Bounds on the spin states of a linear bridge between two e_g² ions

The cluster has five orbitals and six electrons, with model parameters in eV:
- ion A: orbitals z² and x²−y² at ε = −3, with x²−y² raised by 0.5; U = 3, J = 0.5
- ligand L: orbital z at ε = −4; U = 4
- ion B: orbitals z² and x²−y² at ε = −3; U = 3, J = 0.5
Each atom has Σ εᵢnᵢ + U Σ nᵢ↑nᵢ↓, plus Kanamori's (U − 5J/2)nᵢnⱼ − 2J Sᵢ·Sⱼ + J(c†ᵢ↑c†ᵢ↓cⱼ↓cⱼ↑ + h.c.) for each pair of its orbitals. The hopping −t Σσ (c†ᵢσ cⱼσ + h.c.) has t = 1 for A(z²)–L(z) and B(z²)–L(z).

E(S) is this finite model's lowest energy with total spin S, measured from −12.5 eV, the rounded minimum without hopping. Which spin is lowest, and how much of the Hilbert space does a proof need?

Bounds are rounded outwards (lower ones down, upper ones up, after a tiny safety margin that can shift even round values). Unless stated otherwise, differences and percentages come from the printed numbers, and those marked ≤ are rounded up.

Write n(s) for an atom with n electrons and spin s. The atomic multiplets used below are
- A: 1(1/2) at −2.5; 2(1) at −4; 2(0) at −3; 3(1/2) at −2
- L: 0(0) at 0; 1(1/2) at −4; 2(0) at −4
- B: 1(1/2) at −3; 2(1) at −4.5; 2(0) at −3.5; 3(1/2) at −2.5

Sort the states of spin S into classes by the multiplet on each atom. If a state's parts have lengths xₖ, then ⟨H⟩ ≥ Σ fₖxₖ² − 2Σ τₖₗxₖxₗ, where fₖ is class k's atomic energy and τₖₗ, for l < k, is the norm of the hopping between two classes. So this comparison matrix's lowest eigenvalue bounds E(S) from below. H also conserves the parity of the electron count in each of {A(z²), L(z), B(z²)}, A(x²−y²) and B(x²−y²), so each parity sector can have its own matrix, and E(S) is at least the least of their bounds. Numerically a lowest state lies in (even, odd, odd) for S = 0, 1 and 2. There the matrix has nine classes for S = 0, 10 classes for S = 1 and three classes for S = 2.

class | A L B | f | τ to earlier rows, S = 0 | τ to earlier rows, S = 1 | τ to earlier rows, S = 2 | x² at the bound, S = 0 | true weight
1 | 2(1) 2(0) 2(1) | 0 | – | – | – | 0.675 | 0.675
2 | 2(0) 2(0) 2(1) | 1 | no such state | – | no such state | – | –
3 | 2(1) 2(0) 2(0) | 1 | no such state | – | no such state | – | –
4 | 2(0) 2(0) 2(0) | 2 | – | no such state | no such state | 0.001 | 0.001
5 | 2(1) 1(1/2) 3(1/2) | 2 | 1.00 to 1 | 1.00 to 1, 1.00 to 3 | 1.00 to 1 | 0.141 | 0.141
6 | 3(1/2) 1(1/2) 2(1) | 2 | 1.00 to 1 | 1.00 to 1, 1.00 to 2 | 1.00 to 1 | 0.141 | 0.141
7 | 2(0) 1(1/2) 3(1/2) | 3 | 1.00 to 4 | 1.00 to 2 | no such state | 0.002 | 0.002
8 | 3(1/2) 1(1/2) 2(0) | 3 | 1.00 to 4 | 1.00 to 3 | no such state | 0.002 | 0.002
9 | 1(1/2) 2(0) 3(1/2) | 3.5 | 1.22 to 5, 0.707 to 7 | 1.22 to 5, 0.707 to 7 | no such state | 0.013 | 0.013
10 | 3(1/2) 2(0) 1(1/2) | 3.5 | 1.22 to 6, 0.707 to 8 | 1.22 to 6, 0.707 to 8 | no such state | 0.013 | 0.013
11 | 3(1/2) 0(0) 3(1/2) | 8 | 1.22 to 5, 1.22 to 6, 0.707 to 7, 0.707 to 8 | 1.22 to 5, 1.22 to 6, 0.707 to 7, 0.707 to 8 | no such state | 0.012 | 0.012

With their entries unrounded, the matrices' lowest eigenvalues are at least −0.9144, −1.1204 and −0.7321. Next, keep all states below a cut in f. Alone they give an upper bound. Keeping their coupling to the rest, whose own block is replaced by floors from its comparison matrix, gives a lower bound. For S = 0 the cuts keep 1, 12, 34 and 43 of 50 states. The last row is a verified diagonalization, and the others took 0.2 s in all.

method | E(0) | E(1) | E(2)
classes by charge alone | ≥ −1.571 | ≥ −1.574 | ≥ −0.733
classes by multiplet | ≥ −0.925 | ≥ −1.238 | ≥ −0.733
classes by multiplet and parity | ≥ −0.915 | ≥ −1.121 | ≥ −0.733
cut at 1 eV | [−0.915, 0.001] | [−1.121, 0.001] | [−0.733, 0.001]
cut at 3 eV | [−0.915, −0.732] | [−0.877, −0.732] | [−0.733, −0.732]
cut at 6 eV | [−0.915, −0.815] | [−0.870, −0.790] | [−0.733, −0.732]
cut at 10 eV | [−0.915, −0.914] | [−0.870, −0.869] | [−0.733, −0.732]
all states | [−0.9144, −0.9143] | [−0.8700, −0.8699] | [−0.7321, −0.7320]

For S = 0 the multiplet bound in the sector shown is tight to 10⁻⁶ eV before rounding. The ground state is a singlet, and the triplet is 44.3 to 44.5 meV higher. Given its upper bound, the rows down to the cut at 3 eV already exclude the other spins shown. Comparing the bounds by multiplet and parity with each other would wrongly favour S = 1. Successive intervals from S = 0 are in the ratio 1 : 3.11, where a Heisenberg coupling gives 1 : 2 and pure double exchange gives equal ones.

With every hopping scaled, the bound by multiplet and parity and a numerical eigenvector give these brackets.

factor | E(0) | E(1) | E(2) | width/|E(0)|
0.25 | [−0.06212, −0.06211] | [−0.0640, −0.0616] | [−0.06067, −0.06066] | ≤0.02%
0.5 | [−0.24405, −0.24404] | [−0.271, −0.237] | [−0.22475, −0.22474] | ≤0.01%
1.5 | [−1.87942, −1.87941] | [−2.316, −1.809] | [−1.34521, −1.34520] | ≤0.01%
2 | [−3.01845, −3.01844] | [−3.650, −2.954] | [−2.00001, −1.99999] | ≤0.01%